Stability against breakup of charges (−1, −1, +4, −1, −1) of masses (1.5, 1.5, 1, 1, 1) in a plane

Five point charges move in a continuous plane, with H = Σ pᵢ²/2mᵢ + Σᵢ<ⱼ qᵢqⱼ/rᵢⱼ and ħ = 1. Particles 1 to 5 have charges −1, −1, +4, −1, −1 and masses 1.5, 1.5, 1, 1, 1. E is the bottom of the spectrum, at zero total momentum, with identical particles symmetric in space. Labels such as 13 name groups of particles. Is there a bound state, and by how much?

All bounds are rounded outwards (lower ones down, upper ones up). Percentages come from the printed numbers and, except the first trial function's, are rounded down.

By the HVZ theorem the continuum starts at the lowest breakup into two fragments. A trial energy proves binding only against lower bounds on those. A fragment with no attraction counts as 0, and a pair with attraction −g/r and ν = 1/mᵢ + 1/mⱼ has −2g²/ν. Triples are bounded below by a verified local energy (Barta) or by their pairs, and quadruples by a splitting into triples. Upper bounds come from Gaussians or from their own breakups. Rounded outwards:
13, 23: g = 4, ν = 5/3, energy −19.2
34, 35: g = 4, ν = 2, energy −16
123: [−34.901, −34.821], at least 81% below its pair 13
134, 135, 234, 235: [−31.703, −31.611], at least 64% below its pair 13
345: [−28.540, −28.451], at least 77% below its pair 34
1234, 1235: [−44.069, −42.903]
1345, 2345: [−40.973, −39.986]

The breakups, up to symmetry, are:
fragments | their charges | energy
1234 + 5 | +1, −1 | [−44.069, −42.903]
1345 + 2 | +1, −1 | [−40.973, −39.986]
123 + 45 | +2, −2 | [−34.901, −34.821]
134 + 25 | +2, −2 | [−31.703, −31.611]
345 + 12 | +2, −2 | [−28.540, −28.451]
145 + 23 | −3, +3 | −19.2
124 + 35 | −3, +3 | −16
1245 + 3 | −4, +4 | 0
The lowest is 1234 + 5. If the lowest breakup has oppositely charged fragments, their 1/r tail binds them. Here every breakup is of that type. So the system is bound whatever a trial function gives.

A first trial function is exp(−Σ aᵢⱼrᵢⱼ²), with a₁₃ = a₂₃ = 6.5, a₃₄ = a₃₅ = 2.2 and the rest zero. Its kinetic energy is Σaν ≈ (2 × 6.5 × 5/3 + 2 × 2.2 × 2) ≈ 30.5. Each ⟨1/r⟩ is √(2π/Ω), where Ω is the pair's resistance in a network of conductances aᵢⱼ: Ω₁₂ = 0.3077, Ω₁₃ = Ω₂₃ = 0.1538, Ω₁₄ = Ω₁₅ = Ω₂₄ = Ω₂₅ = 0.6084, Ω₃₄ = Ω₃₅ = 0.4545, Ω₄₅ = 0.9091. The potential energy is 4.519 − 8 × 6.392 + 4 × 3.214 − 8 × 3.718 + 2.629 ≈ −60.9. The total, about −30.4, is 31% short of −44.069.

Sums of such Gaussians, symmetrized and with every aᵢⱼ locally optimized as a random search adds terms, under a growing cap on their widths, give in ball arithmetic the upper bounds U. Margins are relative, and rounded down.
Gaussians | U | margin below −44.069 | below −42.903 (no proof) | seconds
1 | −38.1 | −13.6% | −11.2% | 0.03
4 | −45.5 | 3.24% | 6.05% | 0.1
12 | −46.9 | 6.42% | 9.31% | 0.7
35 | −47.316 | 7.36% | 10.2% | 2.4
100 | −47.370 | 7.49% | 10.4% | 7.9
300 | −47.376 | 7.50% | 10.4% | 45

U first passes −44.069 with four Gaussians. The system is bound, by at least 3.30. A separate splitting of H into triples gives E ≥ −50.60, so the binding energy is at most 7.70.

In the last trial state (⟨1/r⟩ is rounded so as to raise the energy, and ⟨r⟩ is uncertified):
pairs | qᵢqⱼ | ⟨1/r⟩ | ⟨r⟩ | ⟨r⟩ of the pair alone
12 | +1 | 5.3558 | 0.315 | –
13, 23 | −4 | 8.7198 | 0.236 | 0.208
14, 15, 24, 25 | +1 | 4.3397 | 0.397 | –
34, 35 | −4 | 6.4170 | 0.331 | 0.250
45 | +1 | 3.6275 | 0.471 | –